Lehmann's bounds on four ³Σ⁺ levels of He₃H₂⁶⁺ (line, R = 1.5 bohr)

Two electrons move in the continuum around fixed nuclei: He(1), He(2), He(3), H(1) and H(2) lie on a line in that order, with spacing R, where R = 1.5. In atomic units Ĥ = h₁ + h₂ + 1/r₁₂, with h = −∇²/2 − 2/r_He(1) − 2/r_He(2) − 2/r_He(3) − 1/r_H(1) − 1/r_H(2). Energies omit the nuclear repulsion, 1/1.5 + 2/1.5 + 2·4/1.5 + 2·2/3 + 4/3 + 2·2/4.5 + 2/6 ≈ 11.222. The point group is C∞v, of whose rotations about the z axis only multiples of 45° are used to sort the states. In the sector ³Σ⁺ (totally symmetric), the levels are E₀ ≤ E₁ ≤ …, with each multiplet counted once. Enclose the lowest few together.

Energy bounds are rounded outwards (lower ones and ρ down, upper ones up), and certified gaps are rounded up. Heights above E₀ and their percentages come from the printed bounds.

The states of h below −1.58 are counted by the eigenvalues above 1 of its Birman–Schwinger kernel. Expanding that in 1925 Sturmians, with a bound on the rest, shows that eigenvalue number 24 is at most 0.983, so there are only 23: 9×σ + 5×π + 2×δ. Gaussian orbitals |i⟩ approximate those, and 3×σ + π more allow for correlation. Bounds on their residuals prove h ≥ Σ eᵢ|i⟩⟨i| − 1.58(1 − P), where P projects on all 28. These are the main ones used below, with their radius about the centre of charge, their mean inverse distance from each kind of centre (which shows where they sit) and their e:

orbital | √⟨r²⟩ | ⟨1/r_He(1)⟩ | ⟨1/r_He(2)⟩ | ⟨1/r_He(3)⟩ | ⟨1/r_H(1)⟩ | ⟨1/r_H(2)⟩ | e
1σ | 1.18 | 0.63 | 1.62 | 1.09 | 0.42 | 0.25 | −5.406
2σ | 1.51 | 0.80 | 0.93 | 1.46 | 0.53 | 0.28 | −4.758
3σ | 2.20 | 1.64 | 1.02 | 0.61 | 0.35 | 0.21 | −4.079
4σ | 2.37 | 0.29 | 0.43 | 0.73 | 1.26 | 0.67 | −3.183
5σ | 2.2 | 0.41 | 0.66 | 0.58 | 0.35 | 0.24 | −2.525
6σ | 3.1 | 0.36 | 0.45 | 0.54 | 0.61 | 0.90 | −2.320

Without repulsion a configuration has its bare energy, the sum of its e. A state with an electron outside P is only known to lie above −5.406 − 1.58 = −6.986, a ceiling on every bound from these orbitals. Bazley's projection restores part of the repulsion: by Cauchy–Schwarz, 1/r₁₂ is at least the operator that is (Q r₁₂ Q)⁻¹ on a set Q of configurations and 0 elsewhere, so that replacement lowers every level.

Alone in Q, a configuration is lifted by 1/⟨r₁₂⟩, which is less than its true ⟨1/r₁₂⟩, while the others stay at their bare energies. The lowest few are:

sector | configuration | bare | ⟨r₁₂⟩ | bare + 1/⟨r₁₂⟩ | ⟨1/r₁₂⟩
³Σ⁺ | 1σ 2σ | −5.406 − 4.758 = −10.164 | 2.029 | −9.67 | 0.567
³Σ⁺ | 1σ 3σ | −5.406 − 4.079 = −9.485 | 1.972 | −8.98 | 0.583
³Σ⁺ | 2σ 3σ | −4.758 − 4.079 = −8.837 | 2.610 | −8.45 | 0.479
³Σ⁺ | 1σ 4σ | −5.406 − 3.183 = −8.589 | 2.812 | −8.23 | 0.429
³Σ⁺ | 2σ 4σ | −4.758 − 3.183 = −7.941 | 2.765 | −7.58 | 0.464
³Σ⁺ | 1σ 5σ | −5.406 − 2.525 = −7.931 | 2.243 | −7.49 | 0.515
³Σ⁺ | 1σ 6σ | −5.406 − 2.320 = −7.726 | 3.269 | −7.42 | 0.413

That projection supplies a ρ ≤ Eₙ. Take the lowest n Ritz functions ψ of K correlated Gaussians, with upper bounds λ and residuals r = (Ĥ − λ)ψ. If their matrix of (Ĥ − x)(Ĥ − ρ) has k negative eigenvalues, then at least k levels lie between x and ρ, so Eₙ₋ₖ > x. That is Lehmann's bound. Even with half its kinetic energy, h is certified to stay above −8.7. So with T the electrons' kinetic energy and any s > 0, Ĥ + c ≥ (T + s)/2 for c = 17.4 + s/2. Dividing the product by Ĥ + c gives a weighted bound, in which (ρ + c)μ takes the place of ‖r‖² when x is near λ, for a certified μ ≥ 2⟨r|(T + s)⁻¹|r⟩. For comparison, "one by one" estimates the gap from applying that to single functions from the top down, each taking as its ρ the better of the result for the level above and Bazley's bound on it.

³Σ⁺ has 12·11/2 (σ⊗σ) + 6·5/2 (π⊗π) + 2·1/2 (δ⊗δ) = 82 configurations. With Q made from the lowest orbitals:

orbitals | size of Q | E₀ ≥ | E₁ ≥ | E₂ ≥ | E₃ ≥ | E₄ ≥
2 | 1 | −9.672 | −9.485 | −8.837 | −8.589 | −7.941
3 | 3 | −9.652 | −8.970 | −8.589 | −8.407 | −7.941
4 | 6 | −9.646 | −8.964 | −8.398 | −8.215 | −7.931
7 | 10 | −9.646 | −8.963 | −8.397 | −8.215 | −7.726
11 | 22 | −9.639 | −8.957 | −8.386 | −8.203 | −7.524
23 | 47 | −9.637 | −8.948 | −8.375 | −8.200 | −7.518
25 | 66 | −9.633 | −8.943 | −8.370 | −8.195 | −7.514
28 | 82 | −9.631 | −8.940 | −8.367 | −8.193 | −7.512

Take n = 4, ρ = −7.512, s = 5 and c = 19.9. In brackets is each Ritz value's gap to its weighted lower bound, with both rounded outwards:

K | λ₀ | λ₁ | λ₂ | λ₃ | seconds
8 | −9.323 (5.348) | −8.583 (5.678) | −7.952 (4.153) | −7.810 (3.552) | 0.4
16 | −9.552 (1.698) | −8.809 (1.976) | −8.206 (2.306) | −8.012 (1.875) | 0.9
32 | −9.595 (0.226) | −8.887 (0.655) | −8.311 (1.015) | −8.126 (1.007) | 1.8
64 | −9.611 (0.062) | −8.910 (0.129) | −8.336 (0.259) | −8.167 (0.401) | 4.9
128 | −9.615 (0.011) | −8.916 (0.023) | −8.343 (0.048) | −8.178 (0.078) | 15
256 | −9.6160 (0.0014) | −8.9172 (0.0029) | −8.3450 (0.0058) | −8.179 (0.012) | 52

At K = 256, the certified gaps compare with the estimates from the matrix's diagonal alone:

level | ‖r‖²/(ρ − λ) | unweighted gap | μ(ρ + c)/(ρ − λ) | weighted gap | one by one
E₀ | 0.681/2.1040 ≈ 0.32 | 0.34 | 0.000214·12.388/2.1040 ≈ 0.0013 | 0.0014 | 0.0034
E₁ | 0.868/1.4052 ≈ 0.62 | 0.68 | 0.000314·12.388/1.4052 ≈ 0.0028 | 0.0029 | 0.0066
E₂ | 1.00/0.8330 ≈ 1.2 | 1.2 | 0.000388·12.388/0.8330 ≈ 0.0058 | 0.0058 | 0.029
E₃ | 0.562/0.667 ≈ 0.84 | 0.79 | 0.000566·12.388/0.667 ≈ 0.011 | 0.012 | 0.011

level | leading configurations (uncertified) | best enclosure | height above E₀
E₀ | 1σ 2σ 98% | [−9.6174, −9.6160] | —
E₁ | 1σ 3σ 97% | [−8.9201, −8.9172] | [0.6959, 0.7002] (±0.31%)
E₂ | 2σ 3σ 95% | [−8.3508, −8.3450] | [1.2652, 1.2724] (±0.28%)
E₃ | 1σ 4σ 95% | [−8.191, −8.179] | [1.4250, 1.4384] (±0.47%)